Certified bond orders and charges of a seven-site cluster with 11 bonds in the Hubbard model

The seven sites have one orbital each, and the 11 bonds are 1–2–3–4–5–6, 1–3, 1–4, 2–5, 2–6, 2–7 and 4–6. The Hamiltonian is H = −t Σ hᵢⱼ + U Σ nᵢ↑nᵢ↓, where hᵢⱼ = Σσ (c†ᵢσ cⱼσ + h.c.) hops along a bond. Here t = 1 and U = 8, so energies are in units of t.

Consider the lowest state of this finite lattice model with four electrons and total spin S = Sᶻ = 0, or the equal mixture if there are several. We bound its expectation values of 11 local operators X, such as h₁₃, n₇, n₇↑n₇↓ and S₁·S₃. A bond's order is ⟨hᵢⱼ⟩/2.

Bounds are rounded outwards (lower ones down, upper ones up, after a tiny safety margin that can shift even round values). Ratios and percentages come from the printed numbers.

The one-electron levels are −3.436, −1, −0.716, 0.650, 1 (twice) and 2.502, so four free electrons close a shell below a gap of 0.284. Site by site, the frontier orbitals are (0.50, 0, 0.50, 0, −0.50, −0.50, 0) at −1 and (0.09, −0.50, 0.09, 0.48, 0.09, 0.09, −0.70) at −0.716. A Lanczos vector of spin 0 over 441 determinants shows that the lowest singlet has ⟨H⟩ ≤ −6.8876, against −5.8396 for the best determinant found, a correlation energy of 1.0480. So that singlet's ⟨X⟩ lies between the least and greatest values over all moments that obey its ceiling on ⟨H⟩, make ⟨A†B⟩ a positive semidefinite matrix, and have ⟨A†Z⟩ = 0 for Z = Σnᵢ − 4 and the total Sᶻ and S⁺. They are also invariant under spin rotations and the eight permutations of the sites that preserve H. A and B run over 1, cᵢσ, nᵢ, nᵢ↑nᵢ↓, cᵢ↑cᵢ↓ and the spins Sᵢ and the families below, together with adjoints, spin-rotated images and i ↔ j.

level | added | moments | ⟨H⟩ ≥ | room under the ceiling | room/correlation energy | seconds for all X
1 | nᵢ↓cᵢ↑ on the 7 sites | 84 | −7.9256 | 1.0380 | 99% | 1.2
2 | Sᶻᵢcⱼ↑ + S⁻ᵢcⱼ↓ on the 11 bonds; Sᶻᵢcₖ↑ + S⁻ᵢcₖ↓ on the 9 pairs i, k two bonds apart | 260 | −6.9914 | 0.1038 | 9.9% | 3.7
3 | nᵢcⱼ↑ on the 11 bonds; S⁺ᵢcⱼ↓ on the 11 bonds; Sᶻᵢ(nⱼ↓ − ½)cⱼ↑ + S⁻ᵢ(nⱼ↑ − ½)cⱼ↓ on the 11 bonds; c†ᵢσ cⱼσ′ and cᵢσ cⱼσ′ on the 11 bonds | 652 | −6.9185 | 0.0309 | 2.9% | 19
4 | stationarity conditions, ⟨[H, A†B]⟩ = 0, true of any eigenstate, for A and B of the form cᵢ↑ or nᵢ↓cᵢ↑ | 663 | −6.9179 | 0.0303 | 2.9% | 21

Each end of each interval on ⟨X⟩ has its own verified certificate.

X | free electrons | level 1 | level 2 | level 3 | level 4 | symmetry-averaged trial state
h₁₂ | 0.716 | [0.10, 0.88] | [0.43, 0.68] | [0.503, 0.635] | [0.540, 0.600] | 0.571
h₁₃ | 1.563 | [0.54, 1.39] | [0.86, 1.09] | [0.919, 1.031] | [0.947, 1.003] | 0.978
h₁₄ | 0.655 | [0.27, 0.94] | [0.56, 0.77] | [0.610, 0.721] | [0.640, 0.691] | 0.666
h₂₇ | 0.265 | [−0.25, 1.50] | [0.50, 1.00] | [0.618, 0.883] | [0.679, 0.831] | 0.754
h₁₃ − h₁₂ | 0.847 | [−0.09, 1.07] | [0.25, 0.59] | [0.319, 0.497] | [0.361, 0.451] | 0.407
n₂ | 0.455 | [0.13, 1.06] | [0.38, 0.72] | [0.447, 0.629] | [0.504, 0.577] | 0.528
n₇ | 0.039 | [0.00, 1.07] | [0.44, 0.92] | [0.597, 0.839] | [0.641, 0.804] | 0.740
n₂↑n₂↓ | 0.052 | [−0.001, 0.160] | [0.001, 0.054] | [0.0079, 0.0360] | [0.0152, 0.0251] | 0.0195
n₇↑n₇↓ | 0.0004 | [−0.001, 0.132] | [−0.001, 0.020] | [−0.0001, 0.0077] | [0.0007, 0.0052] | 0.0011
S₁·S₃ | −0.229 | [−0.54, 0.54] | [−0.193, −0.055] | [−0.149, −0.092] | [−0.141, −0.099] | −0.122
S₂·S₇ | −0.007 | [−0.66, 0.66] | [−0.16, 0.07] | [−0.065, 0.030] | [−0.056, 0.018] | −0.011

Level 2 proves that ⟨h₁₃⟩ > ⟨h₁₂⟩ and that the interaction raises ⟨S₁·S₃⟩. Subtracting level 4's intervals of h₁₃ and h₁₂ would give [0.347, 0.463], 1.29 times as wide as bounding the difference itself.

A worse trial state raises the ceiling. At level 3 the interval for h₁₂ then grows like this:

ceiling raised by | room | interval | width/√room
0 | 0.0309 | [0.503, 0.635] | 0.75
0.03 | 0.0609 | [0.473, 0.658] | 0.75
0.09 | 0.1209 | [0.430, 0.690] | 0.75
0.5 | 0.5309 | [0.246, 0.798] | 0.76

From the first row to the third, the width goes as the room to the power 0.50, near the ½ expected if the least energy at fixed ⟨X⟩ is quadratic in ⟨X⟩.